A wire network of eight cells at flux 1/5 per square

1 2 2 · ·
3 4 2 5 ·
4 4 4 6 7
8 4 4 · ·

Equal digits mark the unit squares of one cell, and thin wires follow the cells' outlines. With f = 1/5 flux quanta per square, bound the lowest eigenvalue λ of (−i d/ds − a)², where a is the vector potential along a wire and junctions are Kirchhoff. In a superconductor, λ sets the Little–Parks shift of Tc.

Bounds are rounded outwards (lower ones down, upper ones up). Percentages come from the printed bounds.

From the picture's lower left corner, the junctions are at A(1, 4), B(0, 3), C(1, 3), D(3, 3), E(0, 2), F(3, 2), G(4, 2), H(0, 1), I(3, 1), J(4, 1), K(1, 0). A ring of length P whose flux is δ from an integer costs at least (2πδ/P)². Share out each wire's kinetic energy among rings:

cells enclosed | wires | P | flux | level | share | share×level ≥
1 | AB AC BC | 4 | 1/5 | π²/100 | 1/4 | 0.0246
2 | AC AD CF DF | 8 | 3/5 | π²/100 | 1/4 | 0.0246
5 | DF DG FG | 4 | 1/5 | π²/100 | 1/2 | 0.0493
7 | GJ GJ′ | 4 | 1/5 | π²/100 | 1/2 | 0.0493
8 | HK HK′ | 4 | 1/5 | π²/100 | 1/4 | 0.0246
1, 3 | AB AC BE CE | 6 | 2/5 | 4π²/225 | 1/4 | 0.0438
3, 4 | BC BE CF EH FI HK IK | 12 | 7/5 | π²/225 | 1/2 | 0.0219
6, 7 | FG FI GJ′ IJ | 6 | 2/5 | 4π²/225 | 1/4 | 0.0438
1, 2, 3, 4, 8 | AB AD BE DF EH FI HK′ IK | 14 | 12/5 | 4π²/1225 | 1/4 | 0.0080
2, 4, 5, 6, 8 | AC AD CE DG EH GJ HK′ IJ IK | 16 | 12/5 | π²/400 | 1/4 | 0.0061

No wire's shares may exceed 1 in all, and each wire collects share×level from every ring through it. The phase θ is for later.

wire | cells beside it | ℓ | θ = 2πf∫x dy | share used | cost per probability
AB | 1 | 2 | 0 | 3/4 | 0.0246 + 0.0438 + 0.0080 = 0.0764
AC | 1, 2 | 1 | −2π/5 | 1 | 0.0246 + 0.0246 + 0.0438 + 0.0061 = 0.0991
AD | 2 | 3 | −6π/5 | 3/4 | 0.0246 + 0.0080 + 0.0061 = 0.0387
BC | 1, 3 | 1 | 0 | 3/4 | 0.0246 + 0.0219 = 0.0465
BE | 3 | 1 | 0 | 1 | 0.0438 + 0.0219 + 0.0080 = 0.0737
CE | 3, 4 | 2 | −2π/5 | 1/2 | 0.0438 + 0.0061 = 0.0499
CF | 2, 4 | 3 | −4π/5 | 3/4 | 0.0246 + 0.0219 = 0.0465
DF | 2, 5 | 1 | −6π/5 | 1 | 0.0246 + 0.0493 + 0.0080 = 0.0819
DG | 5 | 2 | −8π/5 | 3/4 | 0.0493 + 0.0061 = 0.0554
EH | 4 | 1 | 0 | 1 | 0.0219 + 0.0080 + 0.0061 = 0.0360
FG | 5, 6 | 1 | 0 | 3/4 | 0.0493 + 0.0438 = 0.0931
FI | 4, 6 | 1 | −6π/5 | 1 | 0.0219 + 0.0438 + 0.0080 = 0.0737
GJ | 6, 7 | 1 | −8π/5 | 3/4 | 0.0493 + 0.0061 = 0.0554
GJ′ | 7 | 3 | −2π | 3/4 | 0.0493 + 0.0438 = 0.0931
HK | 4, 8 | 2 | −2π/5 | 3/4 | 0.0246 + 0.0219 = 0.0465
HK′ | 8 | 2 | 0 | 3/4 | 0.0246 + 0.0080 + 0.0061 = 0.0387
IJ | 6 | 1 | 0 | 1/2 | 0.0438 + 0.0061 = 0.0499
IK | 4 | 3 | −6π/5 | 1 | 0.0219 + 0.0080 + 0.0061 = 0.0360

The cheapest wire bounds the whole, so λ ≥ 0.0360, set by EH and IK. From above, London's trial state has constant modulus. If its phase winds (0, 1, 0, 1, 0, 0, 0, 0) times around the cells, its loop currents 2πj obey Kirchhoff's equations, with lengths as resistances and winding − flux as the source:

4j₁ − j₂ − j₃ = −1/5
−j₁ + 8j₂ − 3j₄ − j₅ = 1 − 3/5
−j₁ + 4j₃ − 2j₄ = −1/5
−3j₂ − 2j₃ + 12j₄ − j₆ − 2j₈ = 1 − 6/5
−j₂ + 4j₅ − j₆ = −1/5
−j₄ − j₅ + 4j₆ − j₇ = −1/5
−j₆ + 4j₇ = −1/5
−2j₄ + 4j₈ = −1/5

Thus j ≈ (−0.06949, 0.01398, −0.09195, −0.04916, −0.07120, −0.09876, −0.07469, −0.07458), and Σj×(right side) ≈ 0.11156. Times 4π², over the total length 31, this gives λ ≤ 0.1421. The windings (0, 1, 0, 2, 0, 0, 0, 0) give the next-lowest value, 0.1709.

Solving on each wire gives an exact count. The levels below k² number Σ⌊kℓ/π⌋ plus the negative pivots of the Hermitian matrix with diagonal Σ cot kℓ and off-diagonals −Σexp(iθ)/sin kℓ.

Here every kℓ is below π, so only the pivots count.

k | pivots, A to K | count
0.3616 | 4.30, 5.89, 3.27, 3.74, 3.47, 6.06, 4.37, 2.48, 3.82, 1.20, 0.0027 | 0
0.3617 | 4.30, 5.89, 3.27, 3.74, 3.47, 6.06, 4.37, 2.48, 3.82, 1.19, −4.3×10⁻⁶ | 1

The count gives 0.130754 ≤ λ ≤ 0.130827. The rings reach 28% of that upper bound, and London's exceeds it by 8.6%.

The three methods at this and other fields:

flux f | rings' bound, best shares | λ | London's bound | windings
1/16 | 0.0222 | 0.0436 to 0.0437 | 0.0473 | (0, 0, 0, 1, 0, 0, 0, 0)
1/8 | 0.0351 | 0.0676 to 0.0677 | 0.0807 | (0, 0, 0, 1, 0, 0, 0, 0)
3/16 | 0.0502 | 0.112 to 0.113 | 0.122 | (0, 1, 0, 1, 0, 0, 0, 0)
1/5 | 0.0388 | 0.130754 to 0.130827 | 0.143 | (0, 1, 0, 1, 0, 0, 0, 0)
1/4 | 0.0503 | 0.149 to 0.150 | 0.168 | (0, 1, 0, 2, 0, 0, 0, 0)
3/8 | 0.0451 | 0.236 to 0.237 | 0.355 | (0, 1, 0, 3, 0, 1, 0, 0)
1/2 | 0.0618 | 0.276 to 0.277 | 0.407 | (0, 2, 1, 3, 0, 1, 0, 0)